Spin conditions in density-matrix bounds: AlB at 2.5 Å, (6e, 8o)

The bond is stretched from 2.08 to 2.5 Å. H is the Coulomb Hamiltonian of 6 electrons in the 8 natural orbitals of a CASSCF/cc-pVDZ solution, averaged equally over ³B₁ and ¹A₁, with 6 inner orbitals (4 a₁, 1 b₁, 1 b₂) kept full. This finite model is defined by its integrals in double precision, and its lower bounds say nothing about the continuum.

Orbitals (C2v labels; main atomic weights):
1 (a₁): σ; B 2s 45%, Al 3s 42%
2 (a₁): σ*; Al 3s 49%, B 2s 34%
3 (a₁): σ; B 2p 57%, Al 3p 26%
4 (b₁): π; B 2p 68%, Al 3p 31%
5 (b₂): π; B 2p 54%, Al 3p 40%
6 (b₁): π*; Al 3p 67%, B 2p 31%
7 (b₂): π*; Al 3p 51%, B 2p 44%
8 (a₁): σ*; Al 3p 49%, B 2p 33%

The determinant Φ with occupations |22110000⟩ and unpaired spins up lies at −266.4274 hartree. E is H's lowest triplet eigenvalue, in millihartree (mEh) from there, and −E will be called the correlation energy. How much does each way of imposing the spin tighten the lower bound, and can the bounds order the triplet and the singlet of this H?

Energy bounds are rounded outwards (lower ones down, upper ones up). The gaps and percentages that follow come from the printed numbers.

⟨H⟩ is linear in the one- and two-electron density matrices (the moments), so its minimum under conditions that every state obeys is a lower bound, here certified in interval arithmetic. The minimizing moments are called the optimum. With annihilators a, occupations n = a†a and their total N, ⟨B†B⟩ ≥ 0 for any linear combination B of monomials aa (D), a†a† (Q) or a†a (G). For aaa (T1) or a†aa (T2), the three-electron terms cancel in ⟨B†B + BB†⟩ ≥ 0. T2′ is ⟨B†B + CC†⟩ ≥ 0, where C is of type a†aa and B adds single annihilators to it.

Full CI (384 ³B₁ functions) gives a state Ψ with the leading weights |22110000⟩ 0.874, |21200100⟩ 0.022, |11111010⟩ 0.014, |20112000⟩ 0.0088, |22000101⟩ 0.0087, |20110200⟩ 0.0086 and occupations 1.944, 1.871, 0.998, 0.971, 0.056, 0.072, 0.050, 0.036. Ψ proves E ≤ −72.336 and is numerically exact, so a lower bound's gap to that is its own slack. The lowest singlet (¹A₁, led by |22200000⟩ 0.828, |22020000⟩ 0.037) is at most −57.852, the lowest quintet (⁵A₂, led by |21111000⟩ 0.797, |12110010⟩ 0.058) is at most 28.5 and the lowest septet (⁷B₁, led by |11111010⟩ 0.974, |11001111⟩ 0.021) is at most 217.4.

With only ⟨X(N − 6)⟩ = 0, for X = 1 or a†a, every spin is admitted. ⟨X(S_z − 1)⟩ = 0 admits every S ≥ 1. ⟨S²⟩ = 2 on spin-averaged moments admits mixtures, such as 2/3 singlet and 1/3 quintet (2/3×0 + 1/3×6 = 2). Those trial states give 2/3×(−57.852) + 1/3×28.5 ≈ −29.1, which is above E, so this mixture does no harm. One can also fix ⟨S²⟩ together with any S_z of the triplet. In the top component, S_z = 1, which is Ψ's and has 4 ↑ and 2 ↓ electrons, ⟨S₋S₊⟩ = 2 − 1×2 = 0, so ⟨XS₊⟩ = 0 as well.

Lower bounds on E, with gaps over the correlation energy (– was not run):
imposed | moments | DQG | DQG+T1 | DQG+T1+T2′ | seconds | ⟨S²⟩ at DQG
no spin | 352 | −109.3 (51%) | −99.6 (38%) | −75.98 (5.0%) | 0.1/0.3/2.3 | 1.85
S², averaged | 352 | −109.1 (51%) | −98.7 (36%) | −75.80 (4.8%) | 0.1/0.2/1.7 | 2.00
S_z = 1 alone | 876 | −88.42 (22%) | −82.28 (14%) | – | 0.5/1.3 | 2.15
S², S_z = 0 | 876 | −107.3 (48%) | −96.0 (33%) | – | 0.7/1.3 | 2.00
S², S_z = 1, S₊ | 876 | −87.38 (21%) | −81.83 (13%) | −72.846 (0.71%) | 0.7/1.8/13 | 2.00

The top component closes 59% of the averaged DQG gap.

With S_z = 1 alone, the DQG optimum breaks ⟨XS₊⟩ = 0 for X = a†₃↓a₃↑.
term of XS₊ | Ψ | that optimum
a†₁↑a†₃↓a₃↑a₁↓ | −0.001 | 0.005
a†₂↑a†₃↓a₃↑a₂↓ | −0.002 | −0.001
n₃↓ − n₃↑n₃↓ | 0.006 | 0.038
a†₃↓a†₄↑a₄↓a₃↑ | −0.002 | 0.006
a†₃↓a†₅↑a₅↓a₃↑ | 0.000 | 0.013
a†₃↓a†₆↑a₆↓a₃↑ | −0.001 | 0.001
a†₃↓a†₇↑a₇↓a₃↑ | 0.000 | −0.002
a†₃↓a†₈↑a₈↓a₃↑ | 0.000 | −0.001
sum | 0.000 | 0.059

Even in the top component, the DQG optimum violates T1, for example on orbitals 3 [σ], 4, 5 [π], 6, 7 [π*] and 8 [σ*]. Take B₁ = a₈↑a₆↑a₅↑, B₂ = a₇↑a₆↑a₃↑ and B₃ = a₅↑a₄↑a₃↑ (braces are anticommutators).
rounded mean of | Ψ | DQG
{B₁†, B₁} = n₅↑n₆↑n₈↑ + (1−n₅↑)(1−n₆↑)(1−n₈↑) = 1 − n₅↑ − n₆↑ − n₈↑ + n₅↑n₆↑ + n₅↑n₈↑ + n₆↑n₈↑ | 0.901 | 0.879
{B₂†, B₂} = n₃↑n₆↑n₇↑ + (1−n₃↑)(1−n₆↑)(1−n₇↑) | 0.013 | 0.035
{B₃†, B₃} = n₃↑n₄↑n₅↑ + (1−n₃↑)(1−n₄↑)(1−n₅↑) | 0.031 | 0.012
{B₁†, B₂} = [n₆↑ + (1−n₆↑)]a†₅↑a†₈↑a₇↑a₃↑ = a†₅↑a†₈↑a₇↑a₃↑ | −0.001 | 0.001
{B₁†, B₃} = [n₅↑ + (1−n₅↑)]a†₆↑a†₈↑a₄↑a₃↑ = a†₆↑a†₈↑a₄↑a₃↑ | 0.094 | 0.106
{B₂†, B₃} = [n₃↑ + (1−n₃↑)]a†₆↑a†₇↑a₅↑a₄↑ = a†₆↑a†₇↑a₅↑a₄↑ | 0.002 | 0.016
For B = B₁ + 2B₂ − 6B₃, the last column gives ⟨B†B + BB†⟩ = 0.879 + 4×0.035 + 36×0.012 + 4×0.001 − 12×0.106 − 24×0.016 = −0.201, against 0.889 in Ψ. Alone, this 3×3 block gives E ≥ −87.36, closing 0.1% of the gap.

There too, the DQG optimum violates T2, for example on orbitals 4 [π] and 6 [π*]. For B = a†₆↓a₆↑a₄↑, {B†, B} = n₄↑n₆↑(1−n₆↓) + (1−n₄↑)(1−n₆↑)n₆↓ = n₆↓ + n₄↑n₆↑ − n₄↑n₆↓ − n₆↑n₆↓ has the mean 0.010 in Ψ, but −0.006 in that optimum. Alone, this inequality gives E ≥ −87.31, closing 0.5% of the gap.

With averaged moments, the DQG optimum violates T1, for example on orbitals 2 [σ*], 5 [π] and 6, 7 [π*]. Take B₁ = a₇↓a₇↑a₆↑, B₂ = a₆↑a₅↓a₅↑ and B₃ = a₆↑a₂↓a₂↑.
rounded mean of | averaged Ψ | DQG
{B₁†, B₁} = n₆↑n₇↑n₇↓ + (1−n₆↑)(1−n₇↑)(1−n₇↓) = 1 − n₆↑ − n₇↑ − n₇↓ + n₆↑n₇↑ + n₆↑n₇↓ + n₇↑n₇↓ | 0.927 | 0.922
{B₂†, B₂} = n₅↑n₅↓n₆↑ + (1−n₅↑)(1−n₅↓)(1−n₆↑) | 0.924 | 0.871
{B₃†, B₃} = n₂↑n₂↓n₆↑ + (1−n₂↑)(1−n₂↓)(1−n₆↑) | 0.029 | 0.019
{B₁†, B₂} = [n₆↑ + (1−n₆↑)]a†₇↑a†₇↓a₅↓a₅↑ = a†₇↑a†₇↓a₅↓a₅↑ | 0.013 | 0.019
{B₁†, B₃} = [n₆↑ + (1−n₆↑)]a†₇↑a†₇↓a₂↓a₂↑ = a†₇↑a†₇↓a₂↓a₂↑ | −0.089 | −0.106
{B₂†, B₃} = [n₆↑ + (1−n₆↑)]a†₅↑a†₅↓a₂↓a₂↑ = a†₅↑a†₅↓a₂↓a₂↑ | −0.091 | −0.109
For B = B₁ + B₂ + 7B₃, the last column gives ⟨B†B + BB†⟩ = 0.922 + 0.871 + 49×0.019 + 2×0.019 − 14×0.106 − 14×0.109 = −0.248, against 0.778 in the averaged Ψ.

The singlet is bounded with averaged moments and ⟨S²⟩ = 0. With the top component's bounds and the two trial energies, that encloses its height above the triplet.
conditions | singlet ≥ | at least | at most
DQG | −88.9 | −88.9 − (−72.336) = −16.564 | −57.852 − (−87.38) = 29.528
DQG+T1 | −79.1 | −79.1 − (−72.336) = −6.764 | −57.852 − (−81.83) = 23.978
DQG+T1+T2′ | −59.296 | −59.296 − (−72.336) = 13.040 | −57.852 − (−72.846) = 14.994
DQG+T1+T2′ proves that the triplet is the lower of the two in these orbitals, and the last rung pins the splitting to a width of 1.954, or 13% of the trial energies' difference.